Effective mass along ∇y from the ground state's density, in a rectangular lattice with plane group pm

In the infinite continuum, H = −∇² + (∇²√ρ)/√ρ has ground state √ρ, where

ρ = 1 − 0.25 C₁ − 0.15 C₂ + 0.35 C₃
C₁ = cos x
C₂ = sin y
C₃ = cos x cos y

The coordinates are the phases of the reciprocal basis vectors, in which ∇² = ∂x² + 2∂y². For small k along ∇y the lowest band is φ|k|². Bound φ = m/m*, which is also a mean-field condensate's superfluid fraction at this density.

Bounds are rounded outwards (lower ones down, upper ones up). Percentages come from the printed numbers.

For periodic u, the state √ρ exp(iκ(y + u)) has energy κ²J, where J = ⟨ρ|∇(y + u)|²⟩ is a mean over the cell. The best u is exact to order κ², so φ = min J/2. Subdividing the cell proves 0.36 ≤ ρ ≤ 1.64, so φ ≥ 0.36. By Cauchy–Schwarz, any conserved current also gives a lower bound. A uniform one gives φ ≥ 1/⟨1/ρ⟩ ≥ 0.91, and straight streamlines (Leggett) the mean of each line's harmonic mean, φ ≥ 0.95. At fixed y, ρ averages to 1 − 0.15 sin y, so the best u(y) gives the harmonic mean of that, φ ≤ 0.989.

Any u has a residual r = ∇·ρ∇(y + u), and correcting it would lower J by exactly ⟨r (−∇·ρ∇)⁻¹ r⟩. Replacing ρ there by its extremes puts the minimum between J − R/0.36 and J − R/1.64, where R = ⟨r (−∇²)⁻¹ r⟩. These nine waves are needed, with −∇²f = tf:

wave | t | mean square
f₁ = cos y | 2 | 1/2
f₂ = cos x sin y | 3 | 1/4
f₃ = cos x | 1 | 1/2
f₄ = sin y | 2 | 1/2
f₅ = cos x cos y | 3 | 1/4
f₆ = cos 2x sin y | 6 | 1/4
f₇ = sin 2y | 8 | 1/2
f₈ = cos x cos 2y | 9 | 1/4
f₉ = cos 2x sin 2y | 12 | 1/4

∇y·∇C₁ = 0, ∇y·∇C₂ = 2 f₁ and ∇y·∇C₃ = −2 f₂. So u = 0 has r = −0.3 f₁ − 0.7 f₂ and R = 0.3²×(1/2)/2 + 0.7²×(1/4)/3 ≈ 0.06333, giving 0.912 ≤ φ ≤ 0.981, which gains nothing from below. Next vary u in f₁ and f₂.

−∇·(C₁∇f₁) = 2 f₅
−∇·(C₂∇f₁) = 2 f₇
−∇·(C₃∇f₁) = 2 f₈
−∇·(C₁∇f₂) = f₄ + 2 f₆
−∇·(C₂∇f₂) = (1/2) f₃ − (5/2) f₈
−∇·(C₃∇f₂) = f₇ + (3/2) f₉

With coefficients c₁ and c₂, J = 2 + 0.3 c₁ + 0.35 c₂ + c₁² + 0.75 c₂². Near its minimum, u = −0.15 f₁ − 0.23 f₂ has J ≈ 1.93668 and
r = −0.01 f₂ − 0.01725 f₃ − 0.0575 f₄ − 0.075 f₅ − 0.115 f₆ + 0.0355 f₇ + 0.19125 f₈ + 0.12075 f₉.
Then R ≈ 0.00340 (its largest parts being 30% from f₈, 24% from f₄ and 16% from f₆), so 0.9636 ≤ φ ≤ 0.9674. The best u has the symmetry of ∇y·∇ρ, and all such waves up to a cutoff give:

symmetrized waves in u | J/2 ≤ | φ ≥ | φ ≤ | width/(1 − φ) | time
5 with t ≤ 3 | 0.9676 | 0.9646 | 0.9670 | 7.1% | 1 ms
13 with t ≤ 9 | 0.96660 | 0.96591 | 0.96645 | 1.6% | 0.9 ms
30 with t ≤ 24 | 0.966306 | 0.966290 | 0.966302 | 0.036% | 0.9 ms
71 with t ≤ 57 | 0.96629847 | 0.96629838 | 0.96629846 | 0.00024% | 6 ms

So 1.03487694 ≤ m*/m ≤ 1.03487704. Second order in ρ − 1 gives 1 − 0.06333/2, which is provably too high, by about 6.0% of 1 − φ. Along ∇x, φ lies in [0.9562, 0.9563], so that direction is heavier.

Changing the modulation gives:

ρ | second order | certified φ
1 − 0.125 C₁ − 0.075 C₂ + 0.175 C₃ | 0.9921 | [0.9919, 0.9920]
1 − 0.15 C₂ + 0.35 C₃ | 0.9683 | [0.9675, 0.9676]
1 − 0.25 C₁ + 0.35 C₃ | 0.9796 | [0.9783, 0.9784]
1 − 0.25 C₁ − 0.15 C₂ | 0.9888 | [0.9884, 0.9885]